Bounds on the magnetization curve of the spin-3/2 Heisenberg antiferromagnet on the J₁–J₂ honeycomb lattice, J = (1, 1)

Spins 3/2 sit on the infinite J₁–J₂ honeycomb lattice. Its 2D cell has two sites (A1, A2), and A2(−1,0) is A2 shifted by (−1,0) cells. Each cell's nine bonds form two symmetry classes:
class 1, J₁ = 1: A1–A2, A1–A2(−1,0), A1–A2(0,−1) (first neighbours, making a connected net)
class 2, J₂ = 1: A1–A1(1,0), A1–A1(0,1), A1–A1(1,−1), A2–A2(1,0), A2–A2(0,1), A2–A2(1,−1) (second neighbours, making separate nets)
H = Σ J Sᵢ·Sⱼ − h Σ Sᶻᵢ counts each bond once, with ħ = 1. Bound the ground-state energy per site e at every h ≥ 0, and the field h* at which all spins become polarized.

Decimal bounds and ranges are rounded outwards (lower ends down, upper ends up), the cone's coefficient of sin²θ up and its highest h down. Gaps and the trial energy's size come from the rounded bounds.

Let c₁, c₂ be the mean of ⟨S·S⟩ over each class, and m that of ⟨Sᶻ⟩. Then e = (3/2)c₁ + 3c₂ − hm. A piece with total spin T has Tᶻ ≤ T, so any rising line under its levels, plotted against T, is an operator inequality in Tᶻ. Averaged over the piece's symmetry copies, it holds for these means in any state. S₁, S₂, … are a piece's spins as listed, and a sum of spins shares its letter with its quantum number.

The bond A1–A2 has levels −15/4, −11/4, −3/4, 9/4 at T = 0, 1, 2, 3, so c₁ ≥ max[−15/4, 2m − 15/4, 4m − 19/4, 6m − 27/4].
The bond A1–A1(1,0) likewise gives c₂ ≥ max[−15/4, 2m − 15/4, 4m − 19/4, 6m − 27/4].
(a) On the tetrahedron {A1, A2, A1(1,0), A1(0,1)}, T = S₁+S₂+S₃+S₄ gives S₁·S₂ + S₁·S₃ + S₁·S₄ + S₂·S₃ + S₂·S₄ + S₃·S₄ = (1/2)T(T+1) − 15/2. Its lowest level for each T is −15/2, −13/2, −9/2, −3/2, 5/2, 15/2, 27/2 at T = 0, 1, 2, 3, 4, 5, 6, and Tᶻ averages to 4m. So
  3c₁ + 3c₂ ≥ max[−15/2, 4m − 15/2, 8m − 17/2, 12m − 21/2, 16m − 27/2, 20m − 35/2, 24m − 45/2].
(b) On the triangle {A1, A1(1,0), A1(1,−1)}, T = S₁+S₂+S₃ gives S₁·S₂ + S₁·S₃ + S₂·S₃ = (1/2)T(T+1) − 45/8. Its lowest level for each T is −21/4, −15/4, −5/4, 9/4, 27/4 at T = 1/2, 3/2, 5/2, 7/2, 9/2, and Tᶻ averages to 3m. So
  3c₂ ≥ max[−21/4, (9/2)m − 6, (15/2)m − 15/2, (21/2)m − 10, (27/2)m − 27/2].

Minimizing e under these, with c₁ ≤ 9/4, c₂ ≤ 9/4 and |m| ≤ 3/2, gives a broken line:
h | optimal c₁, c₂ | optimal m | e ≥
0 to 2 | −3/4, −7/4 | 0 | −51/8
2 to 17/4 | −19/36, −7/4 | 1/6 | −145/24 − (1/6)h
17/4 to 25/4 | −13/24, −13/8 | 1/4 | −91/16 − (1/4)h
25/4 to 39/4 | −1/4, −5/4 | 1/2 | −33/8 − (1/2)h
39/4 to 47/4 | 1/8, −5/8 | 3/4 | −27/16 − (3/4)h
47/4 to 53/4 | 13/36, −5/12 | 5/6 | −17/24 − (5/6)h
53/4 to 61/4 | 2/3, 1/6 | 1 | 3/2 − h
61/4 to 67/4 | 43/36, 3/4 | 7/6 | 97/24 − (7/6)h
67/4 to 75/4 | 11/8, 9/8 | 5/4 | 87/16 − (5/4)h
above 75/4 | 9/4, 9/4 | 3/2 | 81/8 − (3/2)h
As e is concave in h, and its slope is at least −3/2, only the corners need proof, each by a positive combination of the inequalities. For example:
  h = 0: e = (3/2)(c₁ + c₂) + (3/2)c₂ ≥ −15/4 − 21/8 = −51/8
  h = 47/4: e = (1/2)(3c₁ + 3c₂ − 16m) + (3/4)(2c₂ − 5m) ≥ −27/4 − 15/4 = −21/2
  h = 75/4: e = (3/2)(c₁ + c₂ − 8m) + (3/4)(2c₂ − 9m) ≥ −45/4 − 27/4 = −18

Trial states give upper bounds. In the cone state the spins have azimuth 0° at A1, 45° at A2, advancing by 150° and 240° per cell along the axes, and one polar angle θ. So e ≤ −3.6559 sin²θ + (81/8) cos²θ − (3/2)h cos θ, which is least at cos θ ≈ 0.05442 h, up to 1.
State 1 has all spins up: c₁ = 9/4, c₂ = 9/4 and m = 3/2, so e ≤ 81/8 − (3/2)h.

The pieces are added one at a time below. Gaps are relative to 3.655, the size of the trial energy at h = 0. The last column is what the inequalities allow once e is at most the trial energy, before that is rounded.
h | e ≥ from bonds | with (a) | with (b) | e ≤ | gap | m over its saturated value
0 | −16.875 | −9.375 | −6.375 | −3.655 (cone) | 74% | ≤ 0.37
5 | −16.875 | −9.375 | −6.938 | −4.676 (cone) | 62% | ≤ 0.58
10 | −17.375 | −11.375 | −9.188 | −7.737 (cone) | 40% | 0.11 to 0.77
15 | −19.875 | −14.875 | −13.500 | −12.839 (cone) | 18% | 0.48 to 0.92

Above h = 75/4 the lower bound equals the polarized state's energy, so h* ≤ 75/4. The cone is lower than that state up to h = 18.374. So 18.374 ≤ h* ≤ 18.750.